Two-electron density-matrix bounds for nitric oxide (NO), (11e, 8o)

The bond length is set to 1.14 Å. H is the Coulomb Hamiltonian of 11 electrons in the 8 natural orbitals of a ²B₂ CASSCF/cc-pVTZ solution, with 2 inner orbitals (2 a₁) kept full. This finite model is defined by its integrals in double precision, and its lower bounds say nothing about the continuum.

Orbitals (C2v labels; main atomic weights):
1 (a₁): mainly s (σ); O 2s 78%, N 2s 17%
2 (a₁): σ on N; N 2s 66%, N 2p 15%
3 (b₂): π; O 2p 67%, N 2p 32%
4 (a₁): σ; O 2p 54%, N 2p 41%
5 (b₁): π; O 2p 63%, N 2p 36%
6 (b₂): π*; N 2p 68%, O 2p 31%
7 (b₁): π*; N 2p 62%, O 2p 35%
8 (a₁): σ*; N 2p 38%, O 2p 27%, N 2s 15%

The determinant Φ with occupations |22222100⟩ and unpaired spins up lies at −129.2866 hartree. E is H's lowest doublet eigenvalue, in millihartree (mEh) from there, and −E will be called the correlation energy. How closely does each positivity condition bound E, and what does it forbid?

Energy bounds are rounded outwards (lower ones down, upper ones up). The gaps and percentages that follow come from the printed numbers, and are rounded down where marked ≥.

⟨H⟩ is linear in the one- and two-electron density matrices (the moments), so its minimum under conditions that every state obeys is a lower bound, here certified in interval arithmetic. The minimizing moments are called the optimum. With annihilators a, occupations n = a†a and their total N, ⟨B†B⟩ ≥ 0 for any linear combination B of monomials aa (D), a†a† (Q) or a†a (G). For aaa (T1) or a†aa (T2), the three-electron terms cancel in ⟨B†B + BB†⟩ ≥ 0. With S_z = S = 1/2, the sum rules are ⟨X(N↑ − 6)⟩ = ⟨X(N↓ − 5)⟩ = ⟨XS₊⟩ = 0 for X = 1 or a†a. They fix 15 ↑↑, 30 ↑↓ and 10 ↓↓ electron pairs, and 1, 6 and 3 hole pairs. The 876 distinct moments fill blocks of these sizes.
operators | A₁ | A₂ | B₁ | B₂
D, Q, ΔS_z = 0 | 24 | 8 | 16 | 16
D, Q, ΔS_z = ±1 | 8 | 4 | 8 | 8
G, ΔS_z = 0 | 48 | 16 | 32 | 32
G, ΔS_z = ±1 | 24 | 8 | 16 | 16
T1, ΔS_z = ±1/2 | 64 | 48 | 56 | 56
T1, ΔS_z = ±3/2 | 12 | 16 | 14 | 14
T2, ΔS_z = ±1/2 | 224 | 144 | 184 | 184
T2, ΔS_z = ±3/2 | 64 | 48 | 56 | 56

H couples Φ by V = 198 mEh to a function with occupations |22220120⟩ that lies Δ = 971 above it, so those two alone reach about Δ/2 − √(V² + Δ²/4) = −39. Full CI (252 ²B₂ functions) gives a state Ψ with the leading weights |22222100⟩ 0.939, |22220120⟩ 0.020, |22121210⟩ 0.015, |22211111⟩ 0.0096, |22112201⟩ 0.0048, |22202102⟩ 0.0035 and occupations 1.998, 1.993, 1.977, 1.976, 1.931, 1.022, 0.076, 0.026. Ψ proves E ≤ −122.351 and is numerically exact, so a lower bound's gap to that is its own slack. Among cheaper upper bounds, CISD (57 functions) gives −115.2, CISDT (152 functions) gives −117.7 and CISDTQ (234 functions) gives −122.197, with excitations counted by orbital occupations.

In the ladder, Pauli caps each spin orbital at one electron. An eigenvalue is the least value of a condition's mean square over B with coefficients of norm 1, and the last column has those below −10⁻⁵ of the next two conditions, at each optimum.
conditions | E ≥ | gap | gap over −E | seconds | eigenvalues
D | −11414 | 11291.649 | 9229% | 0.6 | Q −4.1, G −23
D+Pauli | −8865 | 8742.649 | 7146% | 0.6 | Q −1.0, G −7.2
DQ | −561 | 438.649 | 359% | 0.5 | G −0.80, T1 −0.24
DG | −163.7 | 41.349 | 34% | 0.8 | Q −0.082, T1 −0.068
DQG | −129.89 | 7.539 | 6.2% | 0.7 | T1 −0.0028, T2 −0.0053
DQG+T1 | −128.28 | 5.929 | 4.8% | 1.5 | T2 −0.0032
DQG+T2 | −122.790 | 0.439 | 0.36% | 8.1 | –
DQG+T1+T2 | −122.790 | 0.439 | 0.36% | 8.9 | –

D alone lets orbital 1 [mainly s (σ)] hold 5.00 electrons, and Pauli closes 23% of the D gap.

The D+Pauli optimum violates Q, for example on orbital 2 [σ on N]. For B = a†₂↑a†₂↓, B†B = (1−n₂↑)(1−n₂↓) = 1 − n₂↑ − n₂↓ + n₂↑n₂↓ has the mean 0.003 in Ψ, but −0.859 in that optimum. In all, Q closes 95% of the D+Pauli gap. Imposing this inequality alone gives E ≥ −8807, or 0.7% of the gain from Q.

The DQ optimum violates G, for example on orbitals 4 [σ], 5 [π], 7 [π*] and 8 [σ*]. Take B₁ = a†₇↓a₅↓, B₂ = a†₅↑a₇↑ and B₃ = a†₄↓a₈↓.
rounded mean of | Ψ | DQ
B₁†B₁ = n₅↓(1−n₇↓) = n₅↓ − n₅↓n₇↓ | 0.963 | 0.884
B₂†B₂ = (1−n₅↑)n₇↑ = n₇↑ − n₅↑n₇↑ | 0.036 | 0.110
B₃†B₃ = (1−n₄↓)n₈↓ = n₈↓ − n₄↓n₈↓ | 0.011 | 0.108
B₁†B₂ = a†₅↓a₇↓a†₅↑a₇↑ = a†₅↑a†₅↓a₇↓a₇↑ | −0.139 | −0.313
B₁†B₃ = a†₅↓a₇↓a†₄↓a₈↓ = −a†₄↓a†₅↓a₈↓a₇↓ | 0.044 | 0.307
B₂†B₃ = a†₇↑a₅↑a†₄↓a₈↓ = −a†₄↓a†₇↑a₈↓a₅↑ | −0.013 | 0.000
For B = B₁ + 2B₂ − 2B₃, the last column gives ⟨B†B⟩ = 0.884 + 4×0.110 + 4×0.108 − 4×0.313 − 4×0.307 − 8×0.000 = −0.724, against 0.523 in Ψ. In all, G closes 98% of the DQ gap. Imposing this 3×3 block alone gives E ≥ −543, or 4.2% of the gain from G. All of G on these 4 orbitals gives E ≥ −418, or 33% of that gain.

The DG optimum violates Q, for example on orbitals 5 [π] and 7 [π*]. For B = a†₅↓a†₇↑, B†B = (1−n₅↓)(1−n₇↑) = 1 − n₅↓ − n₇↑ + n₅↓n₇↑ has the mean 0.010 in Ψ, but −0.028 in that optimum. In all, Q closes 82% of the DG gap. Imposing this inequality alone gives E ≥ −162.9, or 2.4% of the gain from Q. All of Q on these 2 orbitals gives E ≥ −159.3, or 13% of that gain.

The DQG optimum violates T1, for example on orbitals 2 [σ on N], 5 [π] and 7 [π*]. Take B₁ = a₅↓a₂↓a₂↑ and B₂ = a₇↓a₇↑a₅↓ (braces are anticommutators).
rounded mean of | Ψ | DQG
{B₁†, B₁} = n₂↑n₂↓n₅↓ + (1−n₂↑)(1−n₂↓)(1−n₅↓) = 1 − n₂↑ − n₂↓ − n₅↓ + n₂↑n₂↓ + n₂↑n₅↓ + n₂↓n₅↓ | 0.9630 | 0.9609
{B₂†, B₂} = n₅↓n₇↑n₇↓ + (1−n₅↓)(1−n₇↑)(1−n₇↓) | 0.0039 | 0.0022
{B₁†, B₂} = [n₅↓ + (1−n₅↓)]a†₂↑a†₂↓a₇↓a₇↑ = a†₂↑a†₂↓a₇↓a₇↑ | −0.0513 | −0.0567
In the last column the cross term's size exceeds the Cauchy–Schwarz limit √(0.9609×0.0022) = 0.0460. For B = B₁ + 13B₂, ⟨B†B + BB†⟩ = 0.9609 + 169×0.0022 − 26×0.0567 = −0.1415, against 0.2883 in Ψ. In all, T1 closes 21% of the DQG gap. Imposing this 2×2 block alone gives E ≥ −129.87, or 1.2% of the gain from T1. All of T1 on these 3 orbitals gives E ≥ −129.86, or 1.9% of that gain.

The DQG optimum violates T2, for example on orbitals 4 [σ], 6 [π*] and 8 [σ*]. For B = a†₆↓a₈↑a₄↑, {B†, B} = n₄↑(1−n₆↓)n₈↑ + (1−n₄↑)n₆↓(1−n₈↑) = n₆↓ − n₄↑n₆↓ + n₄↑n₈↑ − n₆↓n₈↑ has the mean 0.0013 in Ψ, but −0.0013 in that optimum. In all, T2 closes 94% of the DQG gap. Imposing this inequality alone gives E ≥ −129.87, or 0.3% of the gain from T2. All of T2 on these 3 orbitals gives E ≥ −129.86, or 0.4% of that gain.

The DQG+T1 optimum violates T2, for example on orbitals 2 [σ on N], 4 [σ], 6 [π*] and 8 [σ*]. Take B₁ = a†₆↓a₄↑a₂↓ and B₂ = a†₆↑a₈↑a₄↑.
rounded mean of | Ψ | DQG+T1
{B₁†, B₁} = n₂↓n₄↑(1−n₆↓) + (1−n₂↓)(1−n₄↑)n₆↓ = n₆↓ + n₂↓n₄↑ − n₂↓n₆↓ − n₄↑n₆↓ | 0.96523 | 0.96202
{B₂†, B₂} = n₄↑(1−n₆↑)n₈↑ + (1−n₄↑)n₆↑(1−n₈↑) | 0.00080 | 0.00066
{B₁†, B₂} = −[n₄↑ + (1−n₄↑)]a†₂↓a†₆↑a₈↑a₆↓ = −a†₂↓a†₆↑a₈↑a₆↓ | 0.02015 | 0.03081
In the last column the cross term's size exceeds the Cauchy–Schwarz limit √(0.96202×0.00066) = 0.02520. For B = B₁ − 23B₂, ⟨B†B + BB†⟩ = 0.96202 + 529×0.00066 − 46×0.03081 = −0.10610, against 0.46153 in Ψ. In all, T2 closes 93% of the DQG+T1 gap. Imposing this 2×2 block alone gains next to nothing. All of T2 on these 4 orbitals gives E ≥ −128.10, or 3.3% of the gain from T2.

The optima's moments, here and above, are uncertified. In this selection, n with no arrow counts both spins, and S is an orbital's spin.
rounded mean of | Ψ | DQG+T1+T2 | DQG+T1 | DQG | DQ
n₁ | 1.998 | 1.998 | 1.997 | 1.997 | 1.996
n₂ | 1.993 | 1.993 | 1.991 | 1.991 | 1.979
n₃ | 1.977 | 1.977 | 1.974 | 1.973 | 1.874
n₄ | 1.976 | 1.976 | 1.974 | 1.973 | 1.781
n₅ | 1.931 | 1.931 | 1.925 | 1.924 | 1.776
n₆ | 1.022 | 1.022 | 1.023 | 1.024 | 1.109
n₇ | 0.076 | 0.077 | 0.088 | 0.089 | 0.256
n₈ | 0.026 | 0.027 | 0.029 | 0.029 | 0.229
a†₇↑a†₇↓a₅↓a₅↑ | −0.139 | −0.139 | −0.145 | −0.149 | −0.313
a†₈↑a†₈↓a₄↓a₄↑ | −0.062 | −0.063 | −0.067 | −0.071 | −0.310
a†₇↑a†₇↓a₂↓a₂↑ | −0.051 | −0.052 | −0.056 | −0.057 | −0.074
S₅·S₇ | −0.017 | −0.017 | −0.018 | −0.017 | −0.003
S₄·S₈ | −0.011 | −0.011 | −0.011 | −0.011 | 0.000

So −122.790 ≤ E ≤ −122.351. CISD provably holds at least 115.2/129.89 ≥ 88.6% of the correlation energy by DQG, and 115.2/122.790 ≥ 93.8% by DQG+T1+T2.